A strict-correlation bound on the ground state of four electrons hopping on 10 sites of a triangular lattice

A finite lattice model has four spin-polarized electrons, at most one per site. Along two unit vectors at 60°, the sites are A (1,0), B (2,0), C (3,0), D (0,1), E (1,1), F (2,1), G (0,2), H (1,2), J (0,3), K (1,3):

   A B C
  D E F
   G H
    J K

The Coulomb pair energy 36/r is rounded to w = 36, 21, 18, 14, 12 at squared distances r² = 1, 3, 4, 7, 9. An attraction −w to each of A and F (−50 on the site itself) gives the rounded site energies v = A −71, B −72, C −54, D −54, E −72, F −71, G −42, H −54, J −32, K −33. With n_i counting the particles on site i, the Hamiltonian is Ĥ = T + Σ v_i n_i + W, where W is the total repulsion and T hops with amplitude −t = −5 along the bonds AB, AD, AE, BC, BE, BF, CF, DE, DG, EF, EG, EH, FH, GH, GJ, HJ, HK, JK. E₀ is its lowest eigenvalue.

Bounds are rounded outwards (lower ones down, upper ones up). Gaps come from the printed numbers.

The pair energies are
   B  C  D  E  F  G  H  J  K
A 36 18 36 36 21 21 18 14 12
B    36 21 36 36 18 21 14 14
C       14 21 36 14 18 12 14
D          36 18 36 21 18 14
E             36 36 36 21 18
F                21 36 18 21
G                   36 36 21
H                      36 36
J                         36

Upper bounds. Without hopping, the best configuration (list of occupied sites) is ACEK, with repulsion 18 + 36 + 12 + 21 + 14 + 18 = 119 and site energy −230, so E₀ ≤ −111. A trial vector from diagonalizing 210 states gives E₀ ≤ −135.05, with ⟨n⟩ = A 0.87, B 0.24, C 0.61, D 0.31, E 0.39, F 0.42, G 0.12, H 0.24, J 0.30, K 0.49 (rounding makes them total 3.99). Gaps are relative to the 24.05 that hopping gains.

Lower bounds. For any potential u, Ĥ = (T + Σ (v_i + u_i) n_i) + (W − Σ u_i n_i). The first part describes free fermions, and is at least the sum of its lowest filled levels, which are rounded down here. The second is classical, and is at least its minimum over the 210 configurations.
1. Take u = 0. The filled levels sum to −87.21 − 73.11 − 70.32 − 63.81 = −294.45. The classical minimum is 100, at ACGK. So E₀ ≥ −194.45 (gap 247%).
2. Take u = −v, which leaves bare hopping. The filled levels sum to −19.93 − 10.99 − 7.52 − 0.93 = −39.37. The classical minimum is 119 − 230 = −111, at ACEK. So E₀ ≥ −150.37 (gap 64%).
3. Take the mean field of the trial occupations, Σ_{j≠i} w_ij ⟨n_j⟩, rounded and shifted: u = (7, 43, 4, 24, 43, 31, 31, 36, 11, 0). The filled levels sum to −66.76 − 54.20 − 43.01 − 36.74 = −200.71. The classical minimum is 125 − 109 = 16, at BDFJ. So E₀ ≥ −184.71 (gap 206%).
4. Maximize over u, which is Kohn–Sham theory with the strictly correlated functional, and round: u = (30.5, 36, 13, 16.5, 38, 32.5, 16.5, 27.5, 2.5, 0). The filled levels sum to −55.02 − 45.99 − 42.73 − 36.40 = −180.14. The classical minimum is 153 − 115.5 = 37.5, at ABFG (tied with ABFJ, ACDH, ACEK, ACGH, AFGK and BDFJ). So E₀ ≥ −142.64 (gap 32%).

Before u is rounded, mixtures of the free ground states and of the classical minima share one density, A 0.72, B 0.34, C 0.55, D 0.53, E 0.30, F 0.45, G 0.17, H 0.25, J 0.28, K 0.41 (uncertified). The gap of 7.59 has two sources: the trial vector lies 2.04 above step 4's sum of levels and 5.55 above its classical minimum. Eight of the vector's likeliest configurations are
configuration | repulsion W | Σu | W − Σu above its minimum | probability
ACEK | 18 + 36 + 12 + 21 + 14 + 18 = 119 | 81.5 | 0 | 0.126
ACEJ | 18 + 36 + 14 + 21 + 12 + 21 = 122 | 84 | 0.5 | 0.080
ACEH | 18 + 36 + 18 + 21 + 18 + 36 = 147 | 109 | 0.5 | 0.050
ACFJ | 18 + 21 + 14 + 36 + 12 + 18 = 119 | 78.5 | 3 | 0.049
ACFK | 18 + 21 + 12 + 36 + 14 + 21 = 122 | 76 | 8.5 | 0.045
ADFK | 36 + 21 + 12 + 18 + 14 + 21 = 122 | 79.5 | 5 | 0.042
ACDK | 18 + 36 + 12 + 14 + 14 + 14 = 108 | 60 | 10.5 | 0.037
ACDH | 18 + 36 + 18 + 14 + 18 + 21 = 125 | 87.5 | 0 | 0.035

Changing the hopping, with u optimized anew and each gap relative to that hopping's gain:
t | E₀ ≥, with u = 0 | E₀ ≥, best u | E₀ ≤ | gap
1 | −186.4 | −115.27 | −112.55 | 175%
2 | −187.5 | −121.67 | −116.88 | 81%
5 | −194.5 | −142.64 | −135.05 | 32%
8 | −206.3 | −164.65 | −155.97 | 19%
20 | −288.0 | −256.41 | −246.05 | 7.7%
80 | −753.5 | −726.31 | −714.37 | 2.0%